A gap by homotopy, when a simple bound is too crude: the π electrons of the cation C=C([CH2+])Cl

The cation C₃H₄Cl⁺ (SMILES C=C([CH2+])Cl, with its heavy atoms numbered from the left). Bond lengths in Å: C1–C2, C2–C3 1.39. We keep 4 electrons in 4 delocalized RHF/cc-pVDZ orbitals, named by their main parts, and freeze the other 34. Filled in the mean field: 1 = p(C1) + p(C2) + p(C3) + p(Cl), 2 = p(C1) + p(C2) + p(C3) − p(Cl). Empty: 3 = p(C1) − p(C3), 4 = p(C1) − p(C2) + p(C3).
H = Σ h_pq E_pq + ½ Σ (pq|rs) (E_pq E_rs − δ_qr E_ps), where E_pq = a†_p↑ a_q↑ + a†_p↓ a_q↓. It is defined by these rounded integrals, in millihartree, with h_pq = h_qp and (pq|rs) = (qp|rs) = (rs|pq). Any others are small, and are set to zero.
h11 = −1682, h22 = −1530, h33 = −1204, h44 = −1163, h12 = 54, h14 = 110, h24 = 103
(11|11) = 368, (11|22) = 348, (11|33) = 280, (11|44) = 350, (22|22) = 351, (22|33) = 269, (22|44) = 310, (33|33) = 419, (33|44) = 377, (44|44) = 439
(12|12) = 116, (13|13) = 41, (14|14) = 62, (23|23) = 54, (24|24) = 47, (34|34) = 116
(11|12) = −11, (11|14) = −50, (11|24) = −46, (22|12) = −43, (22|14) = −19, (22|24) = −37, (33|12) = 84, (33|14) = 15, (33|24) = 48, (44|12) = 85, (44|14) = −60, (44|24) = −15
(12|14) = −27, (12|24) = 23, (13|23) = 47, (13|34) = 65, (14|24) = 41, (23|34) = 77

The aim is a proved window on the lowest singlet level of one symmetry, starting from an operator below H whose levels can be written down. The exact low levels and their states were computed first, by diagonalization. No proof relies on them, but they were used to pose the problem, and help to choose the symmetry, where to start, which bounds to try or keep and when to stop. A ket such as |2u0d⟩ is the normalized, spin-adapted configuration with those occupations n1, n2, …, where u and d are single electrons that raise and lower the running spin by ½ (Condon–Shortley phases, creators in orbital order). Numbers are shown rounded, so 0.00 need not be exactly zero, and bounds are rounded outwards. Any number whose inputs aren't all shown comes from unrounded values, and a list of the lowest or largest may stop within a tie.

Setting up
Every term of H conserves the parity of n3. E₁ ≤ E₂ ≤ … are the levels of H on the 12 singlet configurations of 4 electrons with n3 even.
Measure energies from ⟨2200|H|2200⟩ = 2h11 + 2h22 + (11|11) + (22|22) + 4(11|22) − 2(12|12) = −2·1682 − 2·1530 + 368 + 351 + 4·348 − 2·116 = −4545. The mean field of |2200⟩, F_pq = h_pq + Σ_r n_r [(pq|rr) − ½(pr|rq)], has F11 = −734, F22 = −599, F33 = −201 and F44 = 48, with the rest at most 1 in size.
The lowest diagonal energies:
  |2200⟩ at 0
  ⟨2u0d|H|2u0d⟩ = F44 − F22 − (22|44) + 2(24|24) = 48 + 599 − 310 + 2·47 = 431
  ⟨u20d|H|u20d⟩ = F44 − F11 − (11|44) + 2(14|14) = 48 + 734 − 350 + 2·62 = 556
  |2020⟩ at 598, |ud20⟩ at 811, |0220⟩ at 815

A trial state for E₁
Let ψ be the normalized lowest state in a trial space of selected configurations, with the mean μ (an upper bound), the residual r = (H − μ)ψ and the variance σ² = |r|². Select |2200⟩. Then μ = 0.0 and σ² = 18400. Adding a configuration f, with residual r and Δ = H_ff − μ, should lower μ by the second-order gain √(Δ²/4 + r²) − Δ/2 ≈ r²/Δ. Each addition cancels its share of σ², but brings new residuals.
Candidates to add:
  |2020⟩: r = 54, Δ = 598, gain 4.8, share 16%
  |2002⟩: r = 47, Δ = 938, gain 2.3, share 12%
  |ud20⟩: r = −66.5, Δ = 811, gain 5.4, share 24%
  |ud02⟩: r = −58, Δ = 1121, gain 3.0, share 18%
  |0220⟩: r = 41, Δ = 815, gain 2.1, share 9%
  |0202⟩: r = 62, Δ = 1095, gain 3.5, share 21%
Add all but |2002⟩ and |0220⟩, the best four of these for μ. Then μ = −21.07 and σ² = 3560. If the first level is E and the second is at least β > μ, then ⟨(H − E)(H − β)⟩ ≥ 0 gives Temple's bound E ≥ μ − σ²/(β − μ), whose last term is the loss.

Dropping every square
For any occupations ν, put ρ_pp = n_p − ν_p and, for p < q, ρ_pq = E_pq + E_qp. With a and b running over these pairs, H = c + Σ u_a ρ_a + W, where W = ½ Σ (a|b) ρ_a ρ_b and u_pq = h_pq + Σ_r [ν_r (pq|rr) − ½(pr|rq)]. Any part of W with a positive definite matrix is a sum of squares and can be dropped, as in Onsager's argument.
Take ν from |2200⟩, so that u_pq = F_pq + ½ Σ_r (ν_r − 1)(pr|rq):
  u11 = −734 + ½(368 + 116 − 41 − 62) = −543.5
  u22 = −599 + ½(116 + 351 − 54 − 47) = −416
  u33 = −201 + ½(41 + 54 − 419 − 116) = −421
  u44 = 48 + ½(62 + 47 − 116 − 439) = −175
  u12 = 0 + ½(−11 − 43 − 47 − 41) = −71
  u24 = 1 + ½(−27 − 37 − 77 + 15) = −62
  u14 = −17
There W has the mean ½ Σ (pq|pq)⟨ρ_pq²⟩ = 41 + 62 + 54 + 47 = 204, so c = −204. The rounded matrix (a|b) is positive definite, by an exact check, once 0.5 is added to each (pq|pq) with p < q. As ρ_pq² ≤ 4, this shows that W ≥ −½·0.5·4·6 = −6. That leaves the one-electron operator 1709 + Σ u_pq E_pq. Rotating the orbitals within each symmetry to diagonalize u turns its diagonal into −579.4, −395.1, −421.0 and −160.0. The lowest fillings in this sector:
  2020, one singlet: 1709 − 2·579.4 − 2·421.0 = −291.8
  2200, one singlet: −291.83 − 2·395.1 + 2·421.0 = −240.03
  1120, one singlet: −291.8 + 579.4 − 395.1 = −107.5
  2101, one singlet: −291.8 − 395.1 + 2·421.0 − 160.0 = −4.9
  0220, one singlet: −291.8 + 2·579.4 − 2·395.1 = 76.8
  1021, one singlet: −291.8 + 579.4 − 160.0 = 127.6
  1201, one singlet: −291.8 + 579.4 − 2·395.1 + 2·421.0 − 160.0 = 179.4
So E₁ ≥ −292, E₂ ≥ −241, E₅ ≥ 76 and E₆ ≥ 127. With β = −241, which isn't above μ, there's no bound yet.

Putting the squares back gradually
Call that one-electron operator B. As V = H − B ≥ 0, every level of H(s) = B + sV rises with s. So start from a level of B that is high enough, and raise s, so that the level below rises towards it. A lower bound on that level there holds for all larger s, which leaves one level fewer to follow (Goerisch's and Plum's homotopy).
The eigenvalues θ₁ ≤ θ₂ ≤ … of H in a trial space of selected configurations (Ritz values) bound the levels from above. Their unit vectors φ_k, with the largest coefficient positive, have residuals r_k = (H − θ_k)φ_k outside that space. Lehmann's bound is Temple's for m states at once. If level m + 1 is at least β > θ_m, then levels 1 to m are at least the eigenvalues, in order, of the matrix L_kl = θ_k δ_kl − r_k·r_l/√((β − θ_k)(β − θ_l)). For every s, select the 11 configurations with at most three electrons moved from |2200⟩. Each bound is L's top eigenvalue. At each stage, scan all the remaining s up to 1, in steps of 0.02, and take the one with the highest bound plus 15s, which favours long steps. The rows show that s, up to two others near it and the one nearest the estimate. The homotopy was run from each of B's levels 3 to 8, in each of two trial spaces. The run below was picked, among those of at most four stages that raise s at least twice, for a wide gap at a low cost.
At s = 0, θ₅ = 78 belongs to 0.77|0220⟩ − 0.53|ud20⟩ + …, in which ⟨V⟩ = 598. So it should reach β = 127 near s = 49/598 = 0.08. From the scan:
  s = 0: θ₅ = 77.6, L55 = 77.6 − 282/49.4 = 71.9, level 5 ≥ 71
  s = 0.06: θ₅ = 113.3, L55 = 113.3 − 131/13.7 = 103.7, level 5 ≥ 103
  s = 0.08: θ₅ = 125.0, L55 = 125.0155 − 92.23/1.9845 = 78.5, level 5 ≥ 78
Take s = 0.06, so E₅ ≥ 103.
At s = 0.06, θ₄ = 26 belongs to 0.83|2u0d⟩ − 0.41|u20d⟩ + …, in which ⟨V⟩ = 500. So it should reach β = 103 near s = 0.06 + 77/500 = 0.21. From the scan:
  s = 0.08: θ₄ = 35.6, L44 = 35.6 − 2.81/67.4 = 35.6, level 4 ≥ 35
  s = 0.18: θ₄ = 86.3, L44 = 86.3 − 0.315/16.7 = 86.3, level 4 ≥ 86
  s = 0.2: θ₄ = 97.5, L44 = 97.46 − 0.689/5.54 = 97.3, level 4 ≥ 97
  s = 0.22: θ₄ = 109.5, too far
Take s = 0.2, so E₄ ≥ 97.
At s = 0.2, θ₃ = 67 belongs to 0.83|ud20⟩ + 0.37|2u0d⟩ + …, in which ⟨V⟩ = 871. So it should reach β = 97 near s = 0.2 + 30/871 = 0.23. From the scan:
  s = 0.2: θ₃ = 66.7, L33 = 66.67 − 77.2/30.3 = 64.1, level 3 ≥ 64
  s = 0.22: θ₃ = 83.7, L33 = 83.7 − 114/13.3 = 75.1, level 3 ≥ 75
  s = 0.24: θ₃ = 99.4, too far
  s = 0.26: θ₃ = 113.4, too far
Take s = 0.22, so E₃ ≥ 75.
At s = 0.22, θ₂ = −50 belongs to 0.97|2020⟩ + 0.16|ud20⟩ + …, in which ⟨V⟩ = 861. So it should reach β = 75 near s = 0.22 + 125/861 = 0.37. From the scan:
  s = 0.32: θ₂ = 24.6, L22 = 24.55 − 209/50.45 = 20.4, level 2 ≥ 20
  s = 0.36: θ₂ = 48.9, L22 = 48.9 − 215/26.1 = 40.7, level 2 ≥ 40
  s = 0.38: θ₂ = 60.1, L22 = 60.1 − 218/14.9 = 45.5, level 2 ≥ 45
  s = 0.42: θ₂ = 81.0, too far
Take s = 0.38, so E₂ ≥ 45.

Closing the window on E₁
With β = 45, E₁ ≥ −21.07 − 3560/66.1 = −75. From here, aim for a window of at most 1 on E₁.

Improving the trial state for E₁
The largest |r| are 38 on |0220⟩, 36 on |2002⟩ and 18 on |2u0d⟩. This step's goal is to bring the window on E₁ below 0.92. Of the cuts on |r| that were tried (30, 20 and 10), take the highest that meets the goal. Add all above 10, which takes the trial space from five to 10 configurations. Then μ = −25.84 and σ² = 38.6. So E₁ ≥ −25.838 − 38.6/70.8 = −26.39.

Result
So E₁ lies in [−26.39, −25.83], a window of 0.56. Diagonalization gives E₁ = −25.862 and E₂ = 286 (computed).

A second case: 4 electrons in 4 orbitals of the cation C=C([CH2+])Cl with its C2–C3 bond stretched to 2.10 Å

The cation C₃H₄Cl⁺ (SMILES C=C([CH2+])Cl, with its heavy atoms numbered from the left), with its C2–C3 bond stretched from 1.39 to 2.10 Å. It lies in the xy plane. We keep 4 electrons in 4 localized RHF/6-31G* orbitals, and freeze the other 34. Filled in the mean field: 1 = σ(C2–C3), 2 = px(Cl). Empty: 3 = pz(C3), 4 = σ*(C2–C3).
Now H has these integrals:
h11 = −1804, h22 = −1603, h33 = −1400, h44 = −1327, h12 = −37, h14 = −15, h24 = −18
(11|11) = 569, (11|22) = 211, (11|33) = 466, (11|44) = 486, (22|22) = 521, (22|33) = 164, (22|44) = 258, (33|33) = 595, (33|44) = 366, (44|44) = 553
(12|12) = 4, (13|13) = 44, (14|14) = 131, (24|24) = 16, (34|34) = 17
(11|12) = −6, (11|14) = −56, (11|24) = 40, (22|12) = 4, (22|14) = 36, (22|24) = −45, (33|12) = −16, (33|14) = −121, (33|24) = 30, (44|12) = 10, (44|14) = 58, (44|24) = 45
(12|14) = 18, (12|24) = 2, (13|23) = −4, (13|34) = −25, (14|24) = 4, (23|34) = 3

The aim is a proved window on the lowest singlet level of one symmetry, starting from an operator below H whose levels can be written down. Again the exact levels and states were used to pose the problem, and help to choose the symmetry, where to start, which bounds to try or keep and when to stop.

Setting up
Every term of H conserves the parity of n3. E₁ ≤ E₂ ≤ … are the levels of H on the 12 singlet configurations of 4 electrons with n3 even.
Measure energies from ⟨2200|H|2200⟩ = 2h11 + 2h22 + (11|11) + (22|22) + 4(11|22) − 2(12|12) = −2·1804 − 2·1603 + 569 + 521 + 4·211 − 2·4 = −4888. The mean field of |2200⟩ has F11 = −817, F22 = −664, F33 = −184, F44 = 14 and F12 = −39, with the rest at most 1 in size.
The lowest diagonal energies:
  |2200⟩ at 0
  ⟨2u0d|H|2u0d⟩ = F44 − F22 − (22|44) + 2(24|24) = 14 + 664 − 258 + 2·16 = 452 (px(Cl) → σ*)
  ⟨u20d|H|u20d⟩ = F44 − F11 − (11|44) + 2(14|14) = 14 + 817 − 486 + 2·131 = 607 (σ → σ*)
  ⟨0220|H|0220⟩ = 2F33 − 2F11 + (11|11) + (33|33) − 4(11|33) + 2(13|13) = −2·184 + 2·817 + 569 + 595 − 4·466 + 2·44 = 654 (σ² → pz(C3)²)
  |ud20⟩ at 707

A trial state for E₁
Select |2200⟩. Then μ = 0.0 and σ² = 19400.
Candidates to add:
  |0220⟩: r = 44, Δ = 654, gain 2.9, share 10%
  |0202⟩ (σ² → σ*²): r = 131, Δ = 1102, gain 15, share 88%
Add |0202⟩, the best one of these for μ. Then μ = −15.36 and σ² = 2420. Instead, |0220⟩ gives μ = −2.9, σ² = 17200.

Dropping every square
Take ν from |2200⟩, so that u_pq = F_pq + ½ Σ_r (ν_r − 1)(pr|rq):
  u11 = −817 + ½(569 + 4 − 44 − 131) = −618
  u22 = −664 + ½(4 + 521 − 16) = −409.5
  u33 = −184 + ½(44 − 595 − 17) = −468
  u44 = 14 + ½(131 + 16 − 17 − 553) = −197.5
  u14 = −1 + ½(−56 + 2 + 25 − 58) = −44.5
  u24 = −1 + ½(18 − 45 − 3 − 45) = −38.5
  u12 = −40
There W has the mean ½ Σ (pq|pq)⟨ρ_pq²⟩ = 44 + 131 + 16 = 191, so c = −191. The rounded matrix (a|b) is positive definite, by an exact check, once 1 is added to each (pq|pq) with p < q. As ρ_pq² ≤ 4, this shows that W ≥ −½·1·4·6 = −12. That leaves the one-electron operator 1852 + Σ u_pq E_pq. Rotating the orbitals within each symmetry to diagonalize u turns its diagonal into −631.4, −406.1, −468.0 and −187.5. The lowest fillings in this sector:
  2020, one singlet: 1852 − 2·631.4 − 2·468.0 = −346.8
  2200, one singlet: −346.8 − 2·406.11 + 2·468.0 = −223.02
  1120, one singlet: −346.8 + 631.4 − 406.1 = −121.5
  2101, one singlet: −346.8 − 406.1 + 2·468.0 − 187.5 = −4.4
  1021, one singlet: −346.8 + 631.4 − 187.5 = 97.1
  0220, one singlet: −346.8 + 2·631.4 − 2·406.1 = 103.8
So E₁ ≥ −347, E₂ ≥ −224, E₄ ≥ −5 and E₅ ≥ 97. With β = −224, which isn't above μ, there's no bound yet.

Putting the squares back gradually
For every s, select the 11 configurations with at most three electrons moved from |2200⟩. The homotopy was run from each of B's levels 3 to 8, in each of two trial spaces. The run below was picked, among those of at most four stages that raise s at least twice, for a wide gap at a low cost.
At s = 0, θ₄ = −4 belongs to 0.93|2u0d⟩ − 0.22|u20d⟩ + …, in which ⟨V⟩ = 535. So it should reach β = 97 near s = 101/535 = 0.19. From the scan:
  s = 0.08: θ₄ = 36.3, L44 = 36.3 − 0.736/60.7 = 36.3, level 4 ≥ 36
  s = 0.14: θ₄ = 65.0, L44 = 64.95 − 1.06/32.05 = 64.9, level 4 ≥ 64
  s = 0.18: θ₄ = 83.5, L44 = 83.5 − 1.19/13.5 = 83.4, level 4 ≥ 83
  s = 0.2: θ₄ = 92.7, L44 = 92.73 − 1.38/4.27 = 92.4, level 4 ≥ 92
Take s = 0.2, so E₄ ≥ 92.
At s = 0.2, θ₃ = 63 belongs to 0.68|ud20⟩ − 0.59|2020⟩ + …, in which ⟨V⟩ = 1011. So it should reach β = 92 near s = 0.2 + 29/1011 = 0.23. From the scan:
  s = 0.2: θ₃ = 62.6, L33 = 62.6 − 0.118/29.4 = 62.6, level 3 ≥ 62
  s = 0.22: θ₃ = 83.1, L33 = 83.08 − 2.52/8.92 = 82.8, level 3 ≥ 82
  s = 0.26: θ₃ = 117.6, too far
Take s = 0.22, so E₃ ≥ 82.
At s = 0.22, θ₂ = −39 belongs to 0.70|2020⟩ + 0.64|ud20⟩ + …, in which ⟨V⟩ = 1172. So it should reach β = 82 near s = 0.22 + 121/1172 = 0.32. From the scan:
  s = 0.22: θ₂ = −38.8, L22 = −38.81 − 6.00/121 = −38.9, level 2 ≥ −39
  s = 0.3: θ₂ = 45.9, L22 = 45.9 − 8.40/36.1 = 45.7, level 2 ≥ 45
  s = 0.32: θ₂ = 64.5, L22 = 64.5 − 19.9/17.5 = 63.4, level 2 ≥ 63
Take s = 0.32, so E₂ ≥ 63.

Closing the window on E₁
With β = 63, E₁ ≥ −15.36 − 2420/78.4 = −46.3. From here, aim for a window of at most 2 on E₁.

Improving the trial state for E₁
The largest |r| are 42 on |0220⟩, 20 on |u20d⟩ and 15 on |2002⟩. This step's goal is to bring the window on E₁ below 1.8. Of the cuts on |r| that were tried (30, 20 and 10), take the highest that meets the goal. Add all above 10, and then any whose new residuals are above it, which takes the trial space from two to six configurations. Then μ = −18.788 and σ² = 29.8. So E₁ ≥ −18.7876 − 29.8/81.8 = −19.152.

Result
So E₁ lies in [−19.152, −18.787], a window of 0.365. Diagonalization gives E₁ = −18.8154 and E₂ = 409 (computed).